Barta's bound for the Heisenberg model on an 11-site fragment of the body-centred cubic lattice

For 11 spins 1/2, H = Σ Sᵢ·Sⱼ over 18 bonds: 1–3, 1–4, 2–3, 2–4, 3–5, 3–6, 3–7, 3–8, 4–7, 4–8, 5–9, 5–10, 6–10, 6–11, 7–9, 7–10, 8–10, 8–11. Bound the lowest energy E with total Sᶻ = 1/2, and the step from E to the lowest energy with Sᶻ = 3/2.

Bounds are rounded outwards (lower ones down, upper ones up) unless marked “about”. Errors and the step's range come from the printed bounds.

Rotating the sublattice {3,4,9,10,11} by π about z (Marshall) makes every exchange element −1/2, so E ≥ min Hψ/ψ for any ψ > 0 on the 462 configurations with 5 spins down. By Lieb–Mattis the ground state has spin (6 − 5)/2 = 1/2, so E is its energy. If a counts antiparallel bonds, ψ = 1 has Hψ/ψ = 4.5 − a. As a is at most 18 and averages 18×2×5×6/(11×10) = 108/11, −13.5 ≤ E ≤ −5.318.

Take ψ = tᵃ with t = 1.25. Exchanging an antiparallel bond's spins adds −½t^(the change in a) to the diagonal energy. The worst configuration at each a:
a | configurations | down spins of the worst | Hψ/ψ
18 | 1 | {3,4,9,10,11} | −4.5 − ½(2t⁻³ + 4t⁻⁴ + 2t⁻⁵ + 6t⁻⁶ + 2t⁻⁷ + 2t⁻⁸) ≥ −7.323
16 | 2 | {1,5,6,7,8} | −3.5 − ½(t⁻² + 2t⁻³ + 5t⁻⁴ + 4t⁻⁵ + 4t⁻⁶) ≥ −6.536
15 | 4 | {3,4,6,9,10} | −3 − ½(t³ + t⁻² + 2t⁻³ + 8t⁻⁴ + t⁻⁵ + 2t⁻⁶) ≥ −6.873
14 | 11 | {4…8} | −2.5 − ½(2t² + 4t⁻² + 4t⁻³ + 2t⁻⁴ + 2t⁻⁵) ≥ −7.104
13 | 12 | {3,4,6,8,9} | −2 − ½(t² + t + 1 + 3t⁻¹ + 7t⁻²) ≥ −7.347
12 | 40 | {3,5,6,7,8} | −1.5 − ½(2t⁴ + 2 + 2t⁻¹ + 2t⁻² + 2t⁻³ + 2t⁻⁴) ≥ −7.304
11 | 76 | {4,6,8,9,10} | −1 − ½(t⁴ + t³ + t + 4 + 2t⁻¹ + 2t⁻²) ≥ −7.263
10 | 91 | {1,3,5,6,7} | −0.5 − ½(t⁶ + t⁴ + t² + t + 1 + 3t⁻¹ + 2t⁻²) ≥ −7.375
9 | 132 | {4,6,7,9,10} | −½(t⁶ + t³ + t² + 3t + 3) ≥ −7.041
8 | 58 | {1,2,3,5,6} | 0.5 − ½(2t⁶ + 2t² + 4t) ≥ −7.378
7 | 28 | {1,2,3,5,9} | 1 − ½(t⁵ + t⁴ + t³ + 4t²) ≥ −5.849
6 | 7 | {1,2,4,7,9} | 1.5 − ½(t⁶ + t⁴ + t³ + 3t²) ≥ −4.949
So E ≥ −7.378. Raising t worsens the row a = 8, and lowering it a = 13. Numerically, those values of a hold 1.8% and 7.6% of the true state's weight.

For comparison, H is the sum of the stars of 2, 4 and 6 bonds around {3,4,9,10,11}, with the minima −(2 + 2)/4, −(4 + 2)/4 and −(6 + 2)/4, so E ≥ −2×1 − 2×1.5 − 2 = −7.

The eigenvector certifies −6.56679 ≤ E ≤ −6.56678. Barta's and Rayleigh's bounds, each optimized, with parameters counted after symmetry and errors relative to that upper end:
  tᵃ (1 parameter): −7.352 (12%) and −6.307 (4.0%)
  a factor per bond and site (15 parameters): −6.974 (6.2%) and −6.494 (1.1%)
  + pairs at distance 2 (27 parameters): −6.786 (3.3%) and −6.542 (0.38%)
  + all pairs (27 parameters): −6.786 (3.3%) and −6.542 (0.38%)
Rayleigh's best t is about 1.297, and at its unrounded value Barta's bound is about −8.5.

With 4 spins down, such functions give [−6.034, −5.759]. So by them alone the step lies between −6.034 + 6.542 = 0.508 and −5.759 + 6.786 = 1.027. That sector's eigenvector certifies [−5.78120, −5.78119], and the two eigenvectors narrow the difference to [0.78558, 0.7856].